Eight impenetrable particles of unequal masses

Point particles of masses 3, 3, 1, 1, 3, 1, 3 and 3 keep that order in a hard box of length 1. H = −Σ(1/mᵢ)∂ᵢ², and ψ vanishes at every contact, so this is a billiard in an 8-simplex. Bound its ground energy E, in units of π².

Bounds are rounded outwards (lower ones down, upper ones up). Percentages come from the printed bounds.

Equal masses m are free fermions with E = 204/m, and adding mass lowers E, so 68 ≤ E ≤ 204.

Let s₀, …, s₈ be the gaps. Their product φ is positive, and its local energy Hφ/φ, whose minimum is a lower bound (Barta), is 2/(3s₀s₁) + 2/(3s₁s₂) + 2/(s₂s₃) + 2/(s₃s₄) + 2/(3s₄s₅) + 2/(s₅s₆) + 2/(3s₆s₇) + 2/(3s₇s₈). Apply AM–GM with the weights (6, 3, 7, 7, 3, 8, 3, 6)/43. The resulting monomial is least at s = (6, 9, 10, 14, 10, 11, 11, 9, 6)/86, so π²E ≥ 8×43³/(6¹²·7¹⁴·8⁸·9²⁷·10²⁰·11²²·14¹⁴·18¹²)^(1/43), or E ≥ 67.34.

Dropping the kinetic energy of every (k + 1)-th particle turns it into a wall that may stand anywhere. A block between walls costs e/length², and by Hölder the blocks together cost at least (Σ∛e)³. Unequal blocks are triangles and tetrahedra, certified by finite elements. Their e and all cube roots are rounded down.

k | frozen particles | blocks' masses and e | cost
1 | 1, 3, 5, 7 | (3) 1/3; (1) 1; (1) 1; (3) 1/3 | (0.693 + 1 + 1 + 0.693)³ ≥ 38.82
1 | 2, 4, 6, 8 | (3) 1/3; (1) 1; (3) 1/3; (3) 1/3 | (0.693 + 1 + 0.693 + 0.693)³ ≥ 29.18
2 | 1, 4, 7 | (3, 1) 3.111; (3, 1) 3.111; (3) 1/3 | (1.459 + 1.459 + 0.693)³ ≥ 47.08
2 | 2, 5, 8 | (3) 1/3; (1, 1) 5; (1, 3) 3.111 | (0.693 + 1.709 + 1.459)³ ≥ 57.55
2 | 3, 6 | (3, 3) 5/3; (1, 3) 3.111; (3, 3) 5/3 | (1.185 + 1.459 + 1.185)³ ≥ 56.13
3 | 1, 5 | (3, 1, 1) 10.12; (1, 3, 3) 7.330 | (2.163 + 1.942)³ ≥ 69.17
3 | 2, 6 | (3) 1/3; (1, 1, 3) 10.12; (3, 3) 5/3 | (0.693 + 2.163 + 1.185)³ ≥ 65.98
3 | 3, 7 | (3, 3) 5/3; (1, 3, 1) 10.83; (3) 1/3 | (1.185 + 2.212 + 0.693)³ ≥ 68.41
3 | 4, 8 | (3, 3, 1) 7.330; (3, 1, 3) 7.028 | (1.942 + 1.915)³ ≥ 57.37

Each particle moves in k of its k + 1 rows, so E ≥ 38.82 + 29.18 ≥ 68.00, E ≥ (47.08 + 57.55 + 56.13)/2 ≥ 80.38 and E ≥ (69.17 + 65.98 + 68.41 + 57.37)/3 ≥ 86.97. From above, try Πsᵃ, with a power a for each gap.

gap | adjacent Σ1/m | a | Σ(1/m)/(2a − 1) | mean s
s₀ | 1/3 | 1 | 1/3 | 3/33.5 = 0.090
s₁ | 1/3 + 1/3 = 2/3 | 5/4 | 4/9 | 3.5/33.5 = 0.104
s₂ | 1/3 + 1 = 4/3 | 3/2 | 2/3 | 4/33.5 = 0.119
s₃ | 1 + 1 = 2 | 7/4 | 4/5 | 4.5/33.5 = 0.134
s₄ | 1 + 1/3 = 4/3 | 3/2 | 2/3 | 4/33.5 = 0.119
s₅ | 1/3 + 1 = 4/3 | 3/2 | 2/3 | 4/33.5 = 0.119
s₆ | 1 + 1/3 = 4/3 | 3/2 | 2/3 | 4/33.5 = 0.119
s₇ | 1/3 + 1/3 = 2/3 | 5/4 | 4/9 | 3.5/33.5 = 0.104
s₈ | 1/3 | 1 | 1/3 | 3/33.5 = 0.090

With Σ(2a + 1) = 33.5 and the fourth column's sum, Dirichlet's integral gives π²E ≤ 32.5×31.5×(226/45)/4. A polynomial factor improves on it:

degree | terms | E ≤ | excess over 86.97 | time
0 | 1 | 130.3 | 50% | 8 ms
1 | 9 | 128.2 | 47% | 7 ms
2 | 45 | 118.7 | 36% | 10 ms
3 | 165 | 115.4 | 33% | 80 ms

So 86.97 ≤ E ≤ 115.4, where the lower bound is that of k = 3. The last trial state has the mean gaps (0.080, 0.099, 0.125, 0.144, 0.126, 0.124, 0.123, 0.099, 0.080).